Is the ground state in a magnetic field rotationally symmetric?

(a) A particle in the plane has H = −∇² − BL + B²r²/4 + v, with L its angular momentum, B = 4 and v = r⁴/2 − 2r². Let E(m) be its lowest energy with L = m. Without a field the ground state has m = 0. Prove or refute that it still has.
(b) As in (a), with v = r⁴/2 − 16r².

Bounds are rounded outwards (lower ones down, upper ones up). Differences and percentages come from the rounded numbers as printed.

(a) For ψ = rᵐe^(imθ)f(r) with m ≥ 0, f is a radial function in 2m + 2 dimensions with V = v + B²r²/4 − mB, and E(−m) = E(m) + 2mB.

For m = 3, V = r⁴/2 + 2r² − 12. The state f = e^(−ar²/2) has ⟨rⁿ⁺²⟩/⟨rⁿ⟩ = (n + 8)/(2a), and kinetic energy 4a. So ⟨H⟩ = 4a + 10/a² + 8/a − 12, which has a minimum near a = 2.09, and a = 2 gives E(3) ≤ 8 + 5/2 + 4 − 12 = 5/2 = 2.5.

For m = 0, V = r⁴/2 + 2r². For real W(r), integrating ‖ψ′ + Wψ‖² by parts gives H = A†A + U, with A = d/dr + W and U = V + div W − W², where div W = W′ + W/r (it is enough to treat ψ that vanish near r = 0). As A†A ≥ 0, E(0) ≥ inf U, and a number lies under U if the difference can be written with no negative term. With W = ar, U = r⁴/2 + (2 − a²)r² + 2a, and inf U is largest near a = 1.62. For W = 3r/2,
  div W = 3 and W² = 9r²/4
  U = r⁴/2 − r²/4 + 3
  U − 95/32 = r⁴/2 − r²/4 + 1/32 = (1/2)(r² − 1/4)² ≥ 0
so E(0) ≥ 95/32 > 2.96.

So the claim is false. Uncertified, the levels for m = 0 to 5 are 3.213, 2.723, 2.480, 2.451, 2.611 and 2.943. The proved E(0) − E(3) ≥ 2.96 − 2.5 = 0.46 is 60% of the numerical difference.

(b) For m = 5, V = r⁴/2 − 12r² − 20. Take f = φ = r²⁴ e^(−5r²/4), so that f′/φ = 24/r − 5r/2. Averaging over the normalized φ², ⟨rⁿ⁺²⟩/⟨rⁿ⟩ = (n + 60)/5, so ⟨1/r²⟩ = 5/58, ⟨r²⟩ = 12 and ⟨r⁴⟩ = 744/5. Then
  kinetic = ⟨25r²/4 − 120 + 576/r²⟩ = 75 − 120 + 1440/29 = 135/29
  potential = ⟨r⁴/2 − 12r² − 20⟩ = 372/5 − 144 − 20 = −448/5
and E(5) ≤ 135/29 − 448/5 = −12317/145 < −84.94.

For m = 0, V = r⁴/2 − 12r². With W = ar², U = (1/2 − a²)r⁴ − 12r² + 3ar, and inf U is largest near a = 0.0359. For W = r²/10,
  div W = 3r/10 and W² = r⁴/100
  U = 49r⁴/100 − 12r² + 3r/10
  U + 2173/30 = 49r⁴/100 − 12r² + 3r/10 + 2173/30 = (r − 7/2)²(49r²/100 + 343r/100 + 1599/400) + (201/100)(r − 41/12)² ≥ 0
so E(0) ≥ −2173/30 > −72.44.

So the claim is false. Uncertified, the levels for m = 0 to 5 are −67.166, −71.078, −74.814, −78.376, −81.766 and −84.985. The proved E(0) − E(5) ≥ −72.44 + 84.94 = 12.5 is 70% of the numerical difference.